4 + 10 unequal charges on the sphere S² with the Gaussian core exp(−3r²)

14 classical particles lie on the unit sphere in ℝ³: 4 of kind A with charge q = 1 and 10 of kind B with charge q = 4. A pair at chord distance r has the energy qq′ times exp(−3r²). Enclose the lowest total energy E₀.

Bounds are rounded outwards (lower ones down, upper ones up). Unless stated otherwise, gaps come from the printed bounds, and shares of the gap are rounded so that they add up.

With t = x·y = 1 − r²/2, two unit charges have f(t) = exp(6t − 6). The zonal polynomials of S² are P₁ = t, P₂ = (3t² − 1)/2, P₃ = (5t³ − 3t)/2, P₄ = (35t⁴ − 30t² + 3)/8, … By the addition theorem, Σ_ij z_i z_j P_k(t_ij) ≥ 0 for any weights z.

First take z = q. Then any h = Σ c_k P_k ≤ f with c₁, c₂, … ≥ 0 gives E₀ ≥ [1936c₀ − 164h(1)]/2, as Σq = 44 and Σq² = 164. That is the Delsarte–Yudin problem for M = 484/41 ≈ 11.805 equal particles. If their low multipoles vanished, a particle's partners would have Σ t^j = M⟨t^j⟩ − 1, with the uniform average ⟨t^j⟩, that is −1, 2.935, −1, 1.361, −1, … The best h of degree m touches f at the nodes t of their Gauss or Radau rule, with weights w, and proves 82 Σ w f. The table uses the unrounded t and w.
m | t (w) | f(t) | lower bound
1 | −0.093 (10.8) | 0.001423 | 1.2
2 | −1 (2.62), 0.197 (8.19) | 6.144×10⁻⁶, 0.008100 | 5.4
3 | −0.642 (5.03), 0.386 (5.78) | 5.256×10⁻⁵, 0.02512 | 11.92
4 | −1 (0.97), −0.454 (4.88), 0.441 (4.96) | 6.144×10⁻⁶, 0.0001626, 0.03485 | 14.22

A single h touches f at the same t for all pairs, whatever their charges. Instead give pairs of the kinds a and b their own h_ab = c_ab + Σ G_k[a, b] P_k ≤ f. If the matrices G_k are positive semidefinite, each multipole term T_k = ½ Σ_ij q_i q_j G_k[a_i, a_j] P_k(t_ij) is nonnegative, and E is a constant plus Σ_pairs qq′(f − h_ab) + Σ T_k. A certificate of degree 4, checked in interval arithmetic, is
h_AA = 0.050872 + 0.19583 P₁ + 0.21534 P₂ + 0.17431 P₃ + 0.10392 P₄
h_AB = 0.053616 + 0.1394 P₁ + 0.14607 P₂ + 0.10153 P₃ + 0.04125 P₄
h_BB = 0.041416 + 0.09924 P₁ + 0.09909 P₂ + 0.05914 P₃ + 0.01788 P₄
The G_k pass an exact positivity test, with determinants 1.8×10⁻⁶, 1.6×10⁻⁶, 3.5×10⁻⁷, 0.00016. The constant is qq′c_ab for each pair, less ½q² Σ_k G_k[a, a] for each particle:
E₀ ≥ 6 × 0.050872 + 160 × 0.053616 + 720 × 0.041416 − 2 × 0.6894 − 80 × 0.27535 = 15.296512.

Semidefinite programs give the best certificates. The middle columns are the dual optimum's nearest shell with at least 0.05 partners, as t (partners), and are uncertified.
degree | A around A | A around B | B around B | lower bound | seconds
1 | 0.025 (3) | −0.04 (4) | −0.105 (9) | 1.2 | 0.05
2 | 0.368 (3) | 0.273 (2.89) | 0.179 (6.88) | 5.6 | 0.07
4 | 0.749 (2.96) | 0.556 (1.35) | 0.409 (4.41) | 15.301 | 0.1
5 | 0.859 (1.81) | 0.546 (1.5) | 0.415 (4.27) | 15.754 | 0.1
6 | 0.86 (1.79) | 0.549 (1.48) | 0.414 (4.28) | 15.761 | 0.2
10 | 0.886 (1.9) | 0.521 (1.44) | 0.422 (4.24) | 15.900 | 0.3
18 | 0.888 (1.9) | 0.517 (1.46) | 0.423 (4.23) | 15.902 | 0.6

The best of 800 numerical descents (point group C2v) has its nearest pairs in these ranges (up to four in a row).
pairs | t (partners) | energy of all such pairs
A around A | 0.93 (1), 0.79 (0.5), 0.51 (1), 0.15 (0.5) | 1.7024
A around B | 0.59 to 0.58 (0.8), 0.47 (0.4), 0.33 (0.4), −0.23 (0.4) | 3.6626
B around B | 0.45 to 0.38 (4.2), −0.24 (0.2), −0.38 to −0.52 (3.8), −0.99 (0.8) | 10.7152
So 15.902 ≤ E₀ ≤ 16.081. Relative to the upper bound, the gap is 12% with a single h of degree 4, and with matrices 93% at degree 1, 65% at 2, 4.9% at 4, 2.0% at 5, 2.0% at 6, 1.1% at 10 and 1.1% at 18.

From unrounded values, the last gap comes from f − h on AB pairs (25%), f − h on BB pairs (19%), T₇ (15%), T₆ (13%) and other terms, each no larger (28% in all). In the degree-18 certificate, the top eigenvectors of G₁, G₂, …, times the charges, weight a B 2.82, 2.67, 2.33, 1.7, 0.79, −0.25, −1.2, −1.41 times as much as an A, against the charge ratio 4.